A trapped atom with Weyl spin–orbit coupling

A spin-½ particle in three continuum dimensions has H = ½p² + ½r² + σ·p, with Pauli matrices σ and ħ = m = 1. Enclose E, the lowest level of total angular momentum J = 5/2.

Bounds, including intermediate ones, are rounded outwards (lower ones down, upper ones up). Relative gaps and percentages come from the printed numbers.

The oscillator states (n, ℓ) in this sector have ℓ = 2 or 3, and energy 2n + ℓ + 3/2. The term in σ·p joins (n, 2) to (n, 3), with the squared element (n + 7/2), and (n, 3) to (n + 1, 2), with (n + 1). The sector is a chain with energies aᵢ and bonds bᵢ from i to i + 1:
i | n, ℓ | aᵢ | bᵢ²
0 | 0, 2 | 3.5 | 3.5
1 | 0, 3 | 4.5 | 1
2 | 1, 2 | 5.5 | 4.5
3 | 1, 3 | 6.5 | 2
4 | 2, 2 | 7.5 | 5.5
5 | 2, 3 | 8.5 | 3
6 | 3, 2 | 9.5 | 6.5
7 | 3, 3 | 10.5 | 4
8 | 4, 2 | 11.5 | 7.5
9 | 4, 3 | 12.5 | 5

Since H = ½(p + σ)² + ½r² − 1.5, the diamagnetic inequality gives H ≥ 1.5 − 1.5 = 0.

Cutting the chain gives upper bounds. For lower bounds, Cauchy–Schwarz trades each bond b of the tail for shifts −w and −b²/w of its two sites. If the tail then stays above ε, there are at most as many levels below ε as negative pivots dᵢ = aᵢ − ε − bᵢ²/dᵢ₊₁.

Keep 4 sites, with w alternating between 0.5 and 0.91 from b₃ on. Site 4 becomes 7.5 − 0.91 − 2/0.5 ≥ 2.5900, and site 5 becomes 8.5 − 0.5 − 5.5/0.91 ≥ 1.9560. Every two sites these rise by 0 and 0.90. At ε = 1.9050:
  d₃ = 4.595 − 0.5 ≈ 4.095
  d₂ = 3.595 − 4.5/4.095 ≈ 2.4961
  d₁ = 2.595 − 1/2.4961 ≈ 2.194375
  d₀ = 1.595 − 3.5/2.194375 ≈ 0.000013
With no negative pivots, E ≥ 1.9050. The plain cut at ε = 1.9122 has
  d₃ = 4.5878
  d₂ = 3.5878 − 4.5/4.5878 ≈ 2.606938
  d₁ = 2.5878 − 1/2.606938 ≈ 2.204208
  d₀ = 1.5878 − 3.5/2.204208 ≈ −0.000072
With one negative pivot, E ≤ 1.9122.

Keep 8 sites, with w alternating between 0.5 and 0.75 from b₇ on. Site 8 becomes 11.5 − 0.75 − 4/0.5 ≥ 2.75000000, and site 9 becomes 12.5 − 0.5 − 7.5/0.75 ≥ 2.00000000. Every two sites these rise by 0 and 0.67. At ε = 1.90621983:
  d₇ = 8.59378017 − 0.5 ≈ 8.0937802
  d₆ = 7.59378017 − 6.5/8.0937802 ≈ 6.79069436
  d₅ = 6.59378017 − 3/6.79069436 ≈ 6.15199913
  d₄ = 5.59378017 − 5.5/6.15199913 ≈ 4.69976184
  d₃ = 4.59378017 − 2/4.69976184 ≈ 4.16822669
  d₂ = 3.59378017 − 4.5/4.16822669 ≈ 2.514184377
  d₁ = 2.59378017 − 1/2.514184377 ≈ 2.1960368664
  d₀ = 1.59378017 − 3.5/2.1960368664 ≈ 0.0000000047
With no negative pivots, E ≥ 1.90621983. The plain cut at ε = 1.90622047 has
  d₇ = 8.59377953
  d₆ = 7.59377953 − 6.5/8.5937795 ≈ 6.8374185
  d₅ = 6.59377953 − 3/6.8374185 ≈ 6.15501744
  d₄ = 5.59377953 − 5.5/6.15501744 ≈ 4.70019961
  d₃ = 4.59377953 − 2/4.70019961 ≈ 4.168265687
  d₂ = 3.59377953 − 4.5/4.168265687 ≈ 2.514193837
  d₁ = 2.59377953 − 1/2.514193837 ≈ 2.196037723
  d₀ = 1.59377953 − 3.5/2.196037723 ≈ −0.000000014
With one negative pivot, E ≤ 1.90622047.

In exact arithmetic, with gaps relative to the oscillator energy 1:
sites | first w | lower | upper | relative gap | seconds
1 | 1.7 | 1.7 | 3.6 | 1.9 | 0.03
2 | 0.5 | 1.86 | 2.07 | 0.21 | 0.03
3 | 1.1 | 1.904 | 1.955 | 0.051 | 0.03
4 | 0.5 | 1.9050 | 1.9122 | 0.0072 | 0.04
5 | 0.91 | 1.9061 | 1.9073 | 0.0012 | 0.04
6 | 0.5 | 1.906207 | 1.906305 | 9.8e-5 | 0.03
8 | 0.5 | 1.90621983 | 1.90622047 | 6.4e-7 | 0.04
10 | 0.5 | 1.9062198968 | 1.9062198993 | 2.5e-9 | 0.04

The eigenstate's weights on sites 0 to 7 are about 0.5338, 0.3874, 0.0613, 0.0158, 0.0014, 2.1e-4, 1.4e-5 and 1.3e-6 (uncertified). Second-order perturbation theory from site 0 gives 3.5 − 3.5/1 ≈ 0.000, which is below the best lower bound by 191% of 1.

The lowest level at four values of J:
J | without σ·p | lower | upper
1/2 | 1.5 | 0.52313 | 0.52314
3/2 | 2.5 | 1.18471 | 1.18472
5/2 | 3.5 | 1.90621 | 1.90623
7/2 | 4.5 | 2.66368 | 2.66369
Of these, J = 1/2 is the lowest.